A ground-state bootstrap for the interacting cluster chain

Each site n ∈ ℤ has a spin ½, with Pauli matrices Xₙ, Yₙ, Zₙ, and

H = Σₙ [−XₙZₙ₊₁Xₙ₊₂ − 2 Zₙ + 0.5 ZₙZₙ₊₁].

Without a trial state, bound ⟨XₙZₙ₊₁Xₙ₊₂⟩ and the energy per site, e, in every translation-invariant ground state.

Bounds are rounded outwards (lower ones down, upper ones up). Widths and percentages come from the printed bounds.

A ground state is stationary and no local operator A can lower its energy, so ⟨[H, A]⟩ = 0 and ⟨A†[H, A]⟩ ≥ 0. Here

[H, Xₙ] = 2i(−2Yₙ + 0.5Zₙ₋₁Yₙ + 0.5YₙZₙ₊₁ − Xₙ₋₁YₙXₙ₊₁),
[H, Yₙ] = 2i(2Xₙ − 0.5Zₙ₋₁Xₙ − 0.5XₙZₙ₊₁ − Xₙ₋₂Zₙ₋₁Zₙ + Xₙ₋₁XₙXₙ₊₁ − ZₙZₙ₊₁Xₙ₊₂),
[H, Zₙ] = 2i(Xₙ₋₂Zₙ₋₁Yₙ + YₙZₙ₊₁Xₙ₊₂).

A semidefinite program over locally translation-invariant density matrices on four spins gives only ⟨XₙZₙ₊₁Xₙ₊₂⟩ ≥ −1. Each line adds one equation, or the real part of one inequality, rescaled and with its strings translated to the origin. It was picked for its gain and brevity, from up to 12 violated ones tried at that step. Its value at the previous optimum and the program's new bound follow. Any last steps that gained almost nothing are left out.
- A = Z₁Z₂: ⟨X₁Z₂X₃⟩ ≥ 0 (was −1.00), and now ⟨XₙZₙ₊₁Xₙ₊₂⟩ ≥ −0.001.

Starting afresh from ⟨XₙZₙ₊₁Xₙ₊₂⟩ ≤ 1:
- A = 2X₁X₂ + iX₁Y₂ + iY₁X₂: ⟨18Z₁ − 11Z₁Z₂ − 4X₁X₃ − Z₁Z₃ + 6X₁Z₂X₃ + 2Z₁Z₂Z₃⟩ ≥ 8 (was 6.10), and now ⟨XₙZₙ₊₁Xₙ₊₂⟩ ≤ 0.986.

Starting afresh from e ≤ 2.665:
- A = X₁X₂ + 2iX₁Y₂ − 2Y₁Y₂: ⟨58Z₁ − 33Z₁Z₂ − 4X₁X₃ − 4Z₁Z₃ + 18X₁Z₂X₃ + 6Z₁Z₂Z₃ − 8Z₁X₂Z₃X₄⟩ ≥ 24 (was −103.58), and now e ≤ −0.091.
- A = X₂ + 2iY₂ + 2iZ₁Y₂: ⟨10Z₁ + 7Z₁Z₂ + 4X₁X₃ + 2Z₁Z₃ + 25X₁Z₂X₃ − 4Z₁Z₂Z₃ + 8Z₁X₂Z₃X₄⟩ ≥ 6 (was −21.58), and now e ≤ −0.589.
- A = 2X₁ + iY₁ + X₁Z₂: ⟨10Z₁ + 2Z₁Z₂ − 4X₁X₃ + Z₁Z₃ + 8X₁Z₂X₃ − 2Z₁Z₂Z₃⟩ ≥ 7 (was 2.28), and now e ≤ −0.845.

The state may be averaged over complex conjugation and over the Pauli strings that commute with H, which settles many equations. With the remaining ones that fit the window (for single strings A within it), and the inequalities of all A on k adjacent spins, the bounds are as follows. Widths are those of e, relative to the estimate |e| ≈ 1.74623 from the trial state below.

spins | k | equations | ⟨XₙZₙ₊₁Xₙ₊₂⟩ | e | width / |e| | time
3 | 1 | 0 | −0.001 to 0.994 | −1.892 to −1.020 | 50% | 0.05 s
4 | 2 | 0 | −0.001 to 0.891 | −1.892 to −1.420 | 27% | 0.07 s
5 | 3 | 6 | 0.213 to 0.722 | −1.805 to −1.533 | 16% | 0.2 s
6 | 4 | 24 | 0.223 to 0.659 | −1.805 to −1.605 | 11% | 5 s

A matrix-product state of bond dimension 32 has ⟨XₙZₙ₊₁Xₙ₊₂⟩ = 0.4855 and proves e ≤ −1.74623. On six spins:

conditions | ⟨XₙZₙ₊₁Xₙ₊₂⟩
equations only | −0.804 to 0.827
equations, k = 1 | 0.126 to 0.827
equations, k = 2 | 0.131 to 0.732
equations, k = 3 | 0.214 to 0.704
equations, k = 4 | 0.223 to 0.659
e ≤ −1.74623 only | 0.343 to 0.760
equations, k = 4, e ≤ −1.74623 | 0.437 to 0.614

On six spins positivity alone gives e ≥ −1.805, and commutators add nothing to these digits. Without a trial state, the best bounds are 0.223 ≤ ⟨XₙZₙ₊₁Xₙ₊₂⟩ ≤ 0.659 and −1.805 ≤ e ≤ −1.605. They come from the first table's row for six spins. The programs' certificates are not printed.